60 particles with the logarithmic repulsion −ln r in a periodic 2D cell

60 identical classical particles lie in a periodic cell of area 60, which is a 60° rhombus. They and their images interact by v(r) = −ln r, in a uniform neutralizing background. Enclose e₀, the least value of the energy per particle e.

Bounds, including those on the frustration, are rounded outwards (lower ones down, upper ones up). Gaps come from the printed bounds.

The edges are 8.324, 8.324, and the wave exp(2πik·x) with indices (n₁ n₂) has k² = q/51.962, where q = n₁² + n₂² − n₁n₂. Take Ewald's split v = s + w with s = ½E₁(πr²), and let a hat denote the Fourier transform. Then e = b + ½ Σ s(r) + ½ Σ m ŵ(k). The first sum is over a particle's partners and images, averaged over particles, and the second over k ≠ 0, with m = |Σ exp(2πik·x)|²/3600. The constant is b = [−ŝ(0) − w(0)]/2 = −0.6804864. Both sums are nonnegative, so e₀ ≥ −0.6805.

A Bravais lattice fits if its reciprocal basis has integer indices with determinant ±60. The best found are:
basis | q | first three r (partners) | ½ Σ s | ½ Σ m ŵ | e, at most
(2 −6) (9 3) | 52, 63 | 1 (2), 1.101 (2), 1.136 (2) | 0.009602 | 0.011920 | −0.658964
(3 8) (9 4) | 49, 61 | 0.971 (2), 1.083 (2), 1.209 (2) | 0.01054 | 0.01323 | −0.65671
(4 −4) (9 6) | 48, 63 | 0.961 (2), 1.101 (2), 1.201 (2) | 0.01078 | 0.01356 | −0.65614
(2 8) (8 2) | 52, 52 | 1 (4), 1.387 (2), 1.442 (2) | 0.01114 | 0.01402 | −0.65532
None of 304 numerical descents beats the first.

Following Delsarte and Yudin, move a function g(x) = Σ g_k cos(2πk·x)/60 from the first sum to the second. Both stay nonnegative if g lies below s summed over images and g_k ≥ −ŵ(k), and the bound rises by [g₀ − g(0)]/2. Linear programs find g, and Taylor bounds on boxes prove the inequality. Gaps are relative to the 0.0215 between b and the upper bound. Unused waves have g_k = 0, so their ½ Σ m ŵ is dropped, which is listed for the best trial on the same scale. The relaxed (dual) optimum can give an unused wave an impossible m ≤ −0.002, and the first with k² < 5.5 is named.
q up to | waves | lower bound | gap | dropped | violated | seconds
16 | 60 | −0.6791 | 94% | 55% | m(5 3) = −0.22 | 0.1
31 | 120 | −0.6738 | 69% | 55% | m(6 6) = −0.26 | 0.2
57 | 210 | −0.6718 | 60% | 24% | m(9 8) = −0.044 | 0.4
112 | 420 | −0.66070 | 8.1% | under 0.1% | m(12 9) = −0.21 | 0.7
172 | 636 | −0.66047 | 7.0% | under 0.1% | m(15 12) = −0.0083 | 1.4
259 | 954 | −0.660462 | 7.0% | under 0.1% | m(18 14) = −0.037 | 0.9
So −0.660462 ≤ e₀ ≤ −0.658964.

Some waves of the best certificate, with m averaged over those related by symmetry (uncertified; 0 means zero within the solvers' tolerance):
indices | number | q | k | ŵ | ŵ + g_k | m, relaxed | m, trial
(1 1) | 6 | 1 | 0.139 | 7.78 | 7.78 | 0 | 0
(2 1) | 6 | 3 | 0.240 | 2.30 | 2.29 | 0 | 0
(2 2) | 6 | 4 | 0.277 | 1.62 | 1.61 | 0 | 0
(6 6) | 6 | 36 | 0.832 | 0.0261 | 0.0125 | 0 | 0
(7 4) | 12 | 37 | 0.844 | 0.0239 | 0.0102 | 0 | 0
(7 5) | 12 | 39 | 0.866 | 0.0201 | 0.00760 | 0 | 0
(7 6) | 12 | 43 | 0.910 | 0.0143 | 0.00398 | 0 | 0
(8 4) | 6 | 48 | 0.961 | 0.00946 | 0.0010 | 0 | 0
(7 7) | 6 | 49 | 0.971 | 0.00872 | 0.0011 | 0 | 0
(8 5) | 12 | 49 | 0.971 | 0.00872 | 0.00084 | 0 | 0
(8 6) | 12 | 52 | 1.000 | 0.00686 | 0.00035 | 0 | 0.17
(8 7) | 12 | 57 | 1.047 | 0.00462 | 0 | 0.13 | 0
(9 5) | 12 | 61 | 1.083 | 0.00339 | 0 | 0.35 | 0
(9 6) | 12 | 63 | 1.101 | 0.00291 | 3.9×10⁻⁵ | 0 | 0.17
(8 8) | 6 | 64 | 1.110 | 0.00270 | 0 | 0.038 | 0
(9 7) | 12 | 67 | 1.136 | 0.00215 | 0.00018 | 0 | 0.17
(9 8) | 12 | 73 | 1.185 | 0.00137 | 0.00033 | 0 | 0
(10 5) | 6 | 75 | 1.201 | 0.00118 | 0.00083 | 0 | 0
(10 6) | 12 | 76 | 1.209 | 0.00110 | 0.00085 | 0 | 0
(10 7) | 12 | 79 | 1.233 | 0.000882 | 0.00085 | 0 | 0
Over all waves, and from unrounded values, the trial's ½ Σ (ŵ + g_k) m is 39% of the gap, with 23% from (8 6), and its pairs' s − g is the rest.

The infinite triangular crystal has e = −0.6605587. This cell provably frustrates it, by between 9.6×10⁻⁵ and 0.0016 per particle.